H beside a point charge of −0.25 at a separation of 2.5, lowest π state: a moment bootstrap for the energy, and which identities to add

An electron moves around two fixed point charges on the z axis: A, of charge 1, at z = −1.25, and B, of charge −0.25, at z = 1.25. Its distances are a from A and b from B. E is the lowest level with angular momentum 1 about the z axis. In atomic units, without the constant Coulomb energy between A and B,
  H = −∇²/2 + V, with V = 1/(4b) − 1/a.
A large variational calculation gives E ≈ −0.0764074 (computed), and the continuum for this symmetry starts at 0. The task is to prove a lower bound without a basis set.

Use the prolate spheroidal coordinates λ = 2(a + b)/5 and μ = 2(a − b)/5, and let p = λ² − μ², so that λ ≥ 1, −1 ≤ μ ≤ 1 and V = μ/p − 3λ/(5p). The lowest state is unique and has no nodes beyond those that its symmetry forces, so it is χ times a function of λ and μ, where χ = x + iy. As ∇²χ = 0, ∇²(χf) = χΔf, where Δf = ∇²f + 2∇χ·∇f/χ. Then
  |∇λ|² = 16(λ² − 1)/(25p), |∇μ|² = 16(1 − μ²)/(25p), ∇λ·∇μ = 0, Δλ = 64λ/(25p), Δμ = −64μ/(25p).

Let ψ be the lowest state, ⟨X⟩ the mean of X with weight |ψ|², and g = ∇ ln(ψ/χ). For any function f, ⟨f(H − E)⟩ = 0, which after integrating by parts reads
  ⟨f|g|²/2 + f(V − E) − Δf/4⟩ = 0.
For any vector field Y, integrating by parts gives
  ⟨Y·g + div Y/2⟩ = 0,
where div includes the weight |χ|², so that div(h∇v) = ∇h·∇v + hΔv. Here Y and ∇f must stay bounded near the charges, have no jumps, and grow at most like a power, so that no boundary term is left. The bootstrap keeps a few of these identities, forgets that they come from a wave function, and allows any probability distribution of the configuration and of g that satisfies them. The bound is the lowest energy of any allowed distribution. An identity that this distribution already satisfies can't improve it alone. One that it violates may not either, if other distributions tie with it. To prove a bound, add the identities with multipliers, so that f and Y become sums. Completing the square in g gives
  ⟨f(V − E) − Δf/4 + div Y/2 − |Y|²/(2f)⟩ ≤ 0, provided that f ≥ 0.
So if the function in these brackets is nowhere negative with E₀ in place of E, then (E − E₀)⟨f⟩ ≥ 0, and E ≥ E₀. “Proved” means that this was verified rigorously for all configurations by Bernstein subdivision. Proved bounds are rounded down, and the gaps and their percentages come from the bounds and E as printed. Limits are for ε → 0⁺, and a vanishing probability can still add to a mean that is large there. The distributions are rounded, so they meet even the kept identities only to within about 3% of their terms.

Each round scans a list of 28 simple identities for single additions, taking each f with its matching Y. It also looks for groups, by adding all the identities up to some degree and, if they gain, dropping the least useful in turn. It sets aside additions that gain too little, are numerically doubtful, or would bring more than 6 new identities or 17 in all. Of the rest it keeps the one with the largest estimate of ln(old gap/new gap)/(n + 1), even if another has a better bound. Here n is the number of identities added, and the gap is to the computed E. Any other additions shown are picked afterwards, and only if their bounds are worse and don't nearly tie. The tests on the distributions also come afterwards, and play no part in the choice.

Start with (1) and (2):
  (1) f = 1: ⟨|g|²⟩/2 + ⟨μ/p⟩ − 3⟨λ/p⟩/5 − E = 0.
  (2) Y = ∇λ: ⟨∇λ·g⟩ + 32⟨λ/p⟩/25 = 0.
With f = 1 and Y = 1.25∇λ, E ≥ −0.5 is proved, which leaves a gap of 0.42 to the computed E.
The allowed distribution with the lowest energy is about this one (computed), which no wave function has:
  probability 1 at λ = 1/ε + 1, μ = 0 (far away, in the midplane), with g = −1.25∇λ
  probability 1.2ε at λ = 1, μ = ε − 1 (at A), with g = −1.25∇λ

Round 1. Some of the candidate identities, tested on this distribution with E = −0.5:
  (3) f = λ: ⟨λ|g|²⟩/2 − 16⟨λ/p⟩/25 − 3⟨λ²/p⟩/5 + ⟨λμ/p⟩ − E⟨λ⟩ = 0.
    Here the left side tends to +∞.
  (4) Y = λ∇λ: ⟨λ∇λ·g⟩ + 8⟨λ²/p⟩/5 − 8⟨1/p⟩/25 = 0.
    Here the left side tends to −∞.
  (5) Y = ∇μ: ⟨∇μ·g⟩ − 32⟨μ/p⟩/25 = 0.
    Here the left side is 0 + 0.768 ≈ 0.768.
  (6) f = λ²: ⟨λ²|g|²⟩/2 + 8⟨1/p⟩/25 − 8⟨λ²/p⟩/5 − 3⟨λ³/p⟩/5 + ⟨λ²μ/p⟩ − E⟨λ²⟩ = 0.
    Here the left side tends to +∞.
  (7) Y = λ²∇λ: ⟨λ²∇λ·g⟩ + 48⟨λ³/p⟩/25 − 16⟨λ/p⟩/25 = 0.
    Here the left side tends to −∞.
  (8) f = μ: ⟨μ|g|²⟩/2 + 16⟨μ/p⟩/25 − 3⟨λμ/p⟩/5 + ⟨μ²/p⟩ − E⟨μ⟩ = 0.
    Here the left side is 0 − 0.384 + 0.360 + 0.600 + 0 ≈ 0.576.
  (9) Y = μ∇λ: ⟨μ∇λ·g⟩ + 32⟨λμ/p⟩/25 = 0.
    Here the left side is 0 − 0.768 ≈ −0.768.
Adding identities to those kept so far would give (computed):
  (3) and (4): E ≥ −0.22
  (5): E ≥ −0.09
  (6) and (7): E ≥ −0.23
  (8) and (9): E ≥ −0.35
Keep (5). With f = 1 and Y = 0.54∇λ + 0.74∇μ, E ≥ −0.0934 is proved, which leaves a gap of 0.017.
The allowed distribution with the lowest energy is about this one (computed), which no wave function has:
  probability 0.81 at λ = 1/ε + 1, μ = 0 (far away, in the midplane), with g = −0.54∇λ − 0.74∇μ
  probability 0.19 at λ = 1, μ = −0.33 (between A and B, 0.84 from A), with g = −0.54∇λ − 0.74∇μ

Round 2. Some of the candidate identities, tested on this distribution with E = −0.0934:
  (9) as above.
    Here the left side is 0 − 0.0901 ≈ −0.0901.
  (10) f = λμ: ⟨λμ|g|²⟩/2 + ⟨λμ²/p⟩ − 3⟨λ²μ/p⟩/5 − E⟨λμ⟩ = 0.
    Here the left side is −0.0110 + 0.0232 + 0.0422 − 0.0059 ≈ 0.0485.
  (11) Y = λμ∇λ: ⟨λμ∇λ·g⟩ + 8⟨λ²μ/p⟩/5 − 8⟨μ/p⟩/25 = 0.
    Here the left side is 0 − 0.113 + 0.023 ≈ −0.090.
  (3) as above.
    Here the left side tends to +∞.
Adding identities to those kept so far would give (computed):
  (9): no gain (meaning under about 1% of what is left to gain)
  (10) and (11): no gain
  (3): E ≥ −0.0799
Keep (3). With f = 1 + 0.017λ and Y = 0.57∇λ + 0.77∇μ, E ≥ −0.08 is proved, which leaves a gap of 0.0036.
The allowed distribution with the lowest energy is about this one (computed), which no wave function has:
  probability 0.935 at λ = 5.5, μ = −0.65 (6.1 from A), with g = −0.521∇λ − 0.704∇μ
  probability 0.065 at λ = 1, μ = −0.16 (between A and B, 1.1 from A), with g = −0.56∇λ − 0.757∇μ

Round 3. Some of the candidate identities, tested on this distribution with E = −0.08:
  (8) as above.
    Here the left side is −0.0555 − 0.0199 + 0.0736 + 0.0150 − 0.0495 ≈ −0.0363.
  (12) Y = λ∇μ: ⟨λ∇μ·g⟩ − 32⟨λμ/p⟩/25 = 0.
    Here the left side is −0.076 + 0.157 ≈ 0.081.
  (9) as above.
    Here the left side is 0.199 − 0.157 ≈ 0.042.
Adding identities to those kept so far would give (computed):
  (8): E ≥ −0.0786
  (12): E ≥ −0.0794
  (9): E ≥ −0.0794
Keep (8). With f = 1 + 0.018λ − 0.05μ and Y = 0.57∇λ + 0.764∇μ, E ≥ −0.0788 is proved, which leaves a gap of 0.0024.
The allowed distribution with the lowest energy is about this one (computed), which no wave function has:
  probability 0.794 at λ = 4.8, μ = −0.49 (5.4 from A), with g = −0.513∇λ − 0.688∇μ
  probability 0.16 at λ = 7, μ = 1 (on the axis, 7.5 from B), with g = −0.53∇λ − 0.71∇μ
  probability 0.046 at λ = 1, μ = −0.25 (between A and B, 0.94 from A), with g = −0.553∇λ − 0.741∇μ

Round 4. Some of the candidate identities, tested on this distribution with E = −0.0788:
  (10) as above.
    Here the left side is −0.063 + 0.067 + 0.145 − 0.060 ≈ 0.089.
  (11) as above.
    Here the left side is 0.213 − 0.387 + 0.008 ≈ −0.166.
  (13) Y = μ∇μ: ⟨μ∇μ·g⟩ + 8⟨1/p⟩/25 − 8⟨μ²/p⟩/5 = 0.
    Here the left side is 0.0112 + 0.0279 − 0.0236 ≈ 0.0155.
  (4) as above.
    Here the left side is −1.59 + 1.62 − 0.03 ≈ 0.00.
  (14) f = μ²: ⟨μ²|g|²⟩/2 − 8⟨1/p⟩/25 + 8⟨μ²/p⟩/5 − 3⟨λμ²/p⟩/5 + ⟨μ³/p⟩ − E⟨μ²⟩ = 0.
    Here the left side is 0.0314 − 0.0279 + 0.0236 − 0.0399 − 0.0015 + 0.0279 ≈ 0.0136.
  (6) as above.
    Here the left side is 2.29 + 0.03 − 1.62 − 3.03 − 0.24 + 2.06 ≈ −0.51.
  (7) as above.
    Here the left side is −8.47 + 9.68 − 0.15 ≈ 1.06.
  (12) as above.
    Here the left side is −0.0777 + 0.0907 ≈ 0.0130.
Adding identities to those kept so far would give (computed):
  (10) and (11): E ≥ −0.07831
  (4): no gain
  (6) and (7): no gain
  (4), (12), (13) and (14): E ≥ −0.07791
Keep (4), (12), (13) and (14). Leaving one of them out would give, for example (computed):
  (4), (13) and (14) alone: E ≥ −0.07843
  (4), (12) and (13) alone: E ≥ −0.07815
With f = 1 + 0.096λ − 0.014μ − 0.02μ² and Y = (0.5971 + 0.04λ)∇λ + (0.765 + 0.07λ + 0.048μ)∇μ, E ≥ −0.07793 is proved, which leaves a gap of 0.0015.
The allowed distribution with the lowest energy is about this one (computed), which no wave function has:
  probability 0.561 at λ = 5, μ = −0.54 (5.6 from A), with g = −0.538∇λ − 0.735∇μ
  probability 0.34 at λ = 5, μ = 0.18 (6.0 from B), with g = −0.54∇λ − 0.761∇μ
  probability 0.043 at λ = 5.3, μ = −0.97 (5.4 from A), with g = −0.538∇λ − 0.725∇μ
  probability 0.022 at λ = 1, μ = 0.22 (between A and B, 0.98 from B), with g = −0.583∇λ − 0.774∇μ
  probability 0.021 at λ = 1, μ = −0.62 (between A and B, 0.48 from A), with g = −0.581∇λ − 0.734∇μ
  probability 0.013 at λ = 6, μ = 1 (on the axis, 6.3 from B), with g = −0.543∇λ − 0.8∇μ

Round 5. Some of the candidate identities, tested on this distribution with E = −0.07793:
  (6) as above.
    Here the left side is 2.32 + 0.03 − 1.64 − 2.95 − 0.29 + 1.89 ≈ −0.64.
  (10) as above.
    Here the left side is −0.129 + 0.060 + 0.175 − 0.106 ≈ 0.000.
  (11) as above.
    Here the left side is 0.454 − 0.466 + 0.009 ≈ −0.003.
  (15) f = λ³: ⟨λ³|g|²⟩/2 + 24⟨λ/p⟩/25 − 72⟨λ³/p⟩/25 − 3⟨λ⁴/p⟩/5 + ⟨λ³μ/p⟩ − E⟨λ³⟩ = 0.
    Here the left side is 11.6 + 0.2 − 14.2 − 14.7 − 1.4 + 9.5 ≈ −9.0.
  (9) as above.
    Here the left side is 0.0908 − 0.0909 ≈ −0.0001.
  (7) as above.
    Here the left side is −8.09 + 9.43 − 0.16 ≈ 1.18.
Adding identities to those kept so far would give (computed):
  (10) and (11): no gain
  (6) and (15): E ≥ −0.07690
  (9): no gain
  (6) and (7): no gain
Keep (6) and (15). Leaving one of them out would give, for example (computed):
  (6) alone: no gain
  (15) alone: no gain
With f = 1 + 0.06544λ + 0.013μ − 0.0068λ² − 0.01μ² + 0.0003λ³ and Y = (0.5906 + 0.0038λ)∇λ + (0.7764 + 0.03λ + 0.063μ)∇μ, E ≥ −0.07691 is proved, which leaves a gap of 0.00050.
The allowed distribution with the lowest energy is about this one (computed), which no wave function has:
  probability 0.642 at λ = 3.9, μ = −0.19 (4.6 from A), with g = −0.519∇λ − 0.755∇μ
  probability 0.14 at λ = 9.1, μ = −1 (on the axis, 10 from A), with g = −0.506∇λ − 0.798∇μ
  probability 0.12 at λ = 8.4, μ = 0.61 (9.7 from B), with g = −0.497∇λ − 0.852∇μ
  probability 0.081 at λ = 3.4, μ = −1 (on the axis, 3.0 from A), with g = −0.533∇λ − 0.72∇μ
  probability 0.017 at λ = 1, μ = 0 (between A and B, in the midplane), with g = −0.561∇λ − 0.762∇μ
  probability 0.011ε at λ = 1, μ = ε − 1 (at A), with g = −0.574∇λ − 0.718∇μ

Round 6. Some of the candidate identities, tested on this distribution with E = −0.07691:
  (16) Y = μ²∇λ: ⟨μ²∇λ·g⟩ + 32⟨λμ²/p⟩/25 = 0.
    Here the left side is −0.0943 + 0.0748 ≈ −0.0195.
  (9) as above.
    Here the left side is 0.0878 − 0.0893 ≈ −0.0015.
  (17) Y = λμ²∇λ: ⟨λμ²∇λ·g⟩ + 8⟨λ²μ²/p⟩/5 − 8⟨μ²/p⟩/25 = 0.
    Here the left side is −0.653 + 0.486 − 0.005 ≈ −0.172.
Adding identities to those kept so far would give (computed):
  (16): E ≥ −0.07681
  (9): E ≥ −0.07687
  (17): E ≥ −0.07680
Keep (17). With f = 1 + 0.0622λ + 0.019μ − 0.0068λ² − 0.02μ² + 0.0003λ³ and Y = (0.5857 + 0.0025λ − 0.0009λμ²)∇λ + (0.7747 + 0.03λ + 0.066μ)∇μ, E ≥ −0.07681 is proved, which leaves a gap of 0.00040.
The allowed distribution with the lowest energy is about this one (computed), which no wave function has:
  probability 0.397 at λ = 3.7, μ = −0.66 (3.8 from A), with g = −0.525∇λ − 0.745∇μ
  probability 0.33 at λ = 4.2, μ = 0.23 (5.0 from B), with g = −0.511∇λ − 0.785∇μ
  probability 0.17 at λ = 9, μ = −0.62 (10 from A), with g = −0.501∇λ − 0.831∇μ
  probability 0.083 at λ = 8.5, μ = 0.21 (10 from B), with g = −0.495∇λ − 0.852∇μ
  probability 0.011 at λ = 1, μ = 0.08 (between A and B, 1.2 from B), with g = −0.556∇λ − 0.766∇μ
  probability 0.009 at λ = 1, μ = −0.55 (between A and B, 0.56 from A), with g = −0.566∇λ − 0.739∇μ

Round 7. Some of the candidate identities, tested on this distribution with E = −0.07681:
  (10) as above.
    Here the left side is −0.127 + 0.064 + 0.174 − 0.112 ≈ −0.001.
  (7) as above.
    Here the left side is −9.81 + 9.94 − 0.16 ≈ −0.03.
  (18) Y = λ²∇μ: ⟨λ²∇μ·g⟩ − 32⟨λ²μ/p⟩/25 = 0.
    Here the left side is −0.377 + 0.370 ≈ −0.007.
  (19) Y = λ³∇λ: ⟨λ³∇λ·g⟩ + 56⟨λ⁴/p⟩/25 − 24⟨λ²/p⟩/25 = 0.
    Here the left side is −69.4 + 70.1 − 1.0 ≈ −0.3.
  (20) Y = λ³∇μ: ⟨λ³∇μ·g⟩ − 32⟨λ³μ/p⟩/25 = 0.
    Here the left side is −1.95 + 1.91 ≈ −0.04.
  (9) as above.
    Here the left side is 0.0889 − 0.0908 ≈ −0.0019.
  (21) Y = μ²∇μ: ⟨μ²∇μ·g⟩ + 16⟨μ/p⟩/25 − 48⟨μ³/p⟩/25 = 0.
    Here the left side is −0.0056 − 0.0145 + 0.0212 ≈ 0.0011.
Adding identities to those kept so far would give (computed):
  (7): no gain
  (7), (10), (18), (19) and (20): E ≥ −0.07666
  (9): E ≥ −0.07679
  (21): no gain
Keep (7), (10), (18), (19) and (20). Leaving one of them out would give, for example (computed):
  (7), (10), (18) and (19) alone: E ≥ −0.07674
  (7), (10), (18) and (20) alone: E ≥ −0.07677
With f = 1 + 0.328λ + 0.0346μ − 0.0566λ² − 0.004λμ − 0.025μ² + 0.00288λ³ and Y = (0.72684 + 0.0844λ − 0.021λ² + 0.0013λ³ − 0.003λμ²)∇λ + (0.779 + 0.227λ + 0.084μ − 0.034λ² + 0.0014λ³)∇μ, E ≥ −0.07667 is proved, which leaves a gap of 0.00026.

With 17 identities, the gap is 0.062% of the first one, and 0.34% of the binding energy.